One proton and six neutrons in the 0g9/2 shell with a schematic force: bounds on the lowest I = 1/2, T = 5/2 level

One proton and six neutrons occupy one j = 9/2 orbit, a finite basis of 20 states. In MeV,
H = −2 n₁ − 3 n₂ − 3 n₃ − 3 n₄ + 2 n₅ + 3 n₆ − n₇ − n₉,
where n_J counts the pairs of angular momentum J = 0, …, 9 (isospin 1 for even J, 0 for odd). Bound E, the lowest of the four levels with total spin I = 1/2 and isospin T = 5/2.

Bounds are rounded outwards (lower ones down, upper ones up), and the certificate's collected terms down. Gaps and percentages come from the printed numbers.

⟨H⟩ depends only on the mean n_J ≥ 0, so minimizing it under any conditions that every state obeys bounds E from below. There are 7·6/2 = 21 pairs, so E ≥ 21·(−3) = −63. Written as a sum over pairs, T² fixes Y = n₀ + n₂ + n₄ + n₆ + n₈ at T(T + 1)/2 + 3·7·5/8 = 35/2. Likewise I² fixes X = 2 n₁ + 6 n₂ + 12 n₃ + 20 n₄ + 30 n₅ + 42 n₆ + 56 n₇ + 72 n₈ + 90 n₉ at I(I + 1) + 7·5·j(j + 1) = 3/4 + 3465/4 = 867. These sum rules give −44.35, at n₄ = 177/13, n₈ = 101/26 and n₉ = 7/2.

The square of the rank-k multipole operator (k = 2, …, 9) can't be negative. Recoupled into pairs, it is G_k = 7 + 2 Σ R_k(J) n_J ≥ 0, with R_k(J) = −10(−1)^J{9/2 9/2 J; 9/2 9/2 k} (a 6j symbol). The isovector one (k ≥ 1) is G′_k = 21 + 2 (Σ_(J even) − 3 Σ_(J odd)) R_k(J) n_J ≥ 0. The SO(5) quasi-spin Casimir gives n₀ = [(7 − v)(19 − v)/4 + t(t + 1) − 35/4]/10 at seniority v and reduced isospin t. State counting allows (v, t) = (3, 1/2), (5, 5/2) and (5, 3/2), with n₀ = 4/5, 7/10 and 1/5, so 1/5 ≤ n₀ ≤ 4/5.

Of these 19 inequalities the minimum violates five. Each step imposes the violated one that raises the bound most. Only the closest runners-up are named, and bounds come from the unrounded minima.
1. G₄ = 7 + (2574 n₀ + 1534 n₁ + 39 n₂ − 1041 n₃ − 1051 n₄ − 51 n₅ + 984 n₆ + 664 n₇ − 1116 n₈ + 324 n₉)/1287 is −6.61 there. Imposing G₄ ≥ 0 gives E ≥ −37.95, at n₂ = 436/55, n₄ = 231/65, n₈ ≈ 6.02 and n₉ = 7/2. In its place, G₈ (which was −4.8) would give −39.05, G′₁ (which was −8.9) would give −42.59 and n₀ ≥ 1/5 would give −43.52.
2. G₉ = 7 − (92378 n₀ − 75582 n₁ + 50388 n₂ − 27132 n₃ + 11628 n₄ − 3876 n₅ + 969 n₆ − 171 n₇ + 19 n₈ − n₉)/46189 is −2.55 there. Imposing G₉ ≥ 0 gives E ≥ −35.05, at n₁ ≈ 0.892, n₂ ≈ 7.01, n₄ ≈ 3.21, n₈ ≈ 7.28 and n₉ ≈ 2.61. In its place, G′₁ (which was −8.9) would give −35.92 and n₀ ≥ 1/5 would give −37.66.
3. G₃ = 7 − (6006 n₀ + 4550 n₁ + 2093 n₂ − 555 n₃ − 2429 n₄ − 2709 n₅ − 1120 n₆ + 1568 n₇ + 2940 n₈ − 1764 n₉)/3003 is −2.2 there. Imposing G₃ ≥ 0 gives E ≥ −34.85, at n₀ ≈ 0.536, n₁ ≈ 0.716, n₂ ≈ 5.40, n₄ ≈ 4.81, n₈ ≈ 6.75 and n₉ ≈ 2.78. In its place, n₀ ≥ 1/5 would give −34.98.
Now all 19 hold. For a certificate, subtract the conditions with rounded multipliers, collect terms, and give all 21 pairs the lowest coefficient:
H ≥ H − 2.326 G₄ − 1.235 G₉ − 0.08941 G₃ − 4.77 (Y − 35/2) − 0.05705 (X − 867)
≥ 107.3844 − 6.7732 n₀ − 6.7720 n₁ − 6.7732 n₂ − 2.5452 n₃ − 6.7730 n₄ + 0.1963 n₅ − 5.9520 n₆ − 5.3528 n₇ − 6.7727 n₈ − 6.7727 n₉
≥ 107.3844 − 21·6.7732 ≥ −34.86. The unrounded certificate, which isn't printed, proves the stronger −34.85.
Leaving out one group at a time, the linear program falls to −41.61 without the even-rank G_k and to −35.63 without the odd-rank G_k, and can spare seniority or the G′_k.

Trial states in this sector bound E from above. One of greatest G₂, with n_J ≈ 0.40, 0.17, 3.34, 1.16, 3.72, 0.38, 4.20, 0.33, 5.84, 1.47, gives E ≤ −13.41. The best I = 1/2, T = 5/2 vector in 146 determinants (50 ms), with n_J ≈ 0.31, 0.18, 3.54, 1.17, 3.55, 0.24, 4.27, 0.53, 5.83, 1.39, gives E ≤ −13.79. The best vector's excess of 21.07 MeV over −34.86 comes from the certificate's terms (multiplier times value in the unrounded state), led by 2.326·2.92 for G₄ (32%), 4.228·1.17 for n₃ (23%), 0.8212·4.27 for n₆ (17%), 1.235·2.53 for G₉ (15%) and 6.9695·0.235 for n₅ (8%).

For O of the form a†a†a† (T1) or a†a†a (T2), the three-body terms of O†O + OO† ≥ 0 cancel, which leaves 49 matrix conditions on the n_J, of size ≤ 10. Step 3 violates 13, above all T2 at rank 3/2 and isospin 1/2. That one implies 47 n₀ + 18 n₁ + 3 n₂ + 2 n₄ + 34 n₅ + 87 n₆ + 22 n₇ − 55 n₈ + 36 n₉ ≥ 0, where step 3 has −207, and this cut alone gives −30.60. With all 49, a minimum (uncertified) has n_J ≈ 0.80, 0.46, 3.23, 0.74, 5.17, 0.00, 2.30, 0.02, 6.00, 2.27.
conditions | E ≥ | gap | time
sum rules | −44.35 | 301% | <1 ms
linear program | −34.85 | 208% | 3 ms
+ T1 | −34.85 | 208% | 20 ms
+ T2 | −23.78 | 99% | 70 ms
Gaps to the upper bound are shares of the 10.14 MeV of binding below −3.65, the mean energy of all T = 5/2 states. So −23.78 ≤ E ≤ −13.79 MeV, with the lower bound from the T2 row, whose own certificate isn't printed.

For 7 nucleons and I = 1/2, each isospin has its own value of Y, and so its own two lower bounds and upper bound:
T | levels | linear program | + T1, T2 | E ≤
1/2 | 15 | −41.42 | −35.64 | −23.78
3/2 | 13 | −39.49 | −31.37 | −21.58
5/2 | 4 | −34.85 | −23.78 | −13.79
The best trial state has T = 1/2, but these figures don't exclude T = 3/2 or 5/2 as the lowest.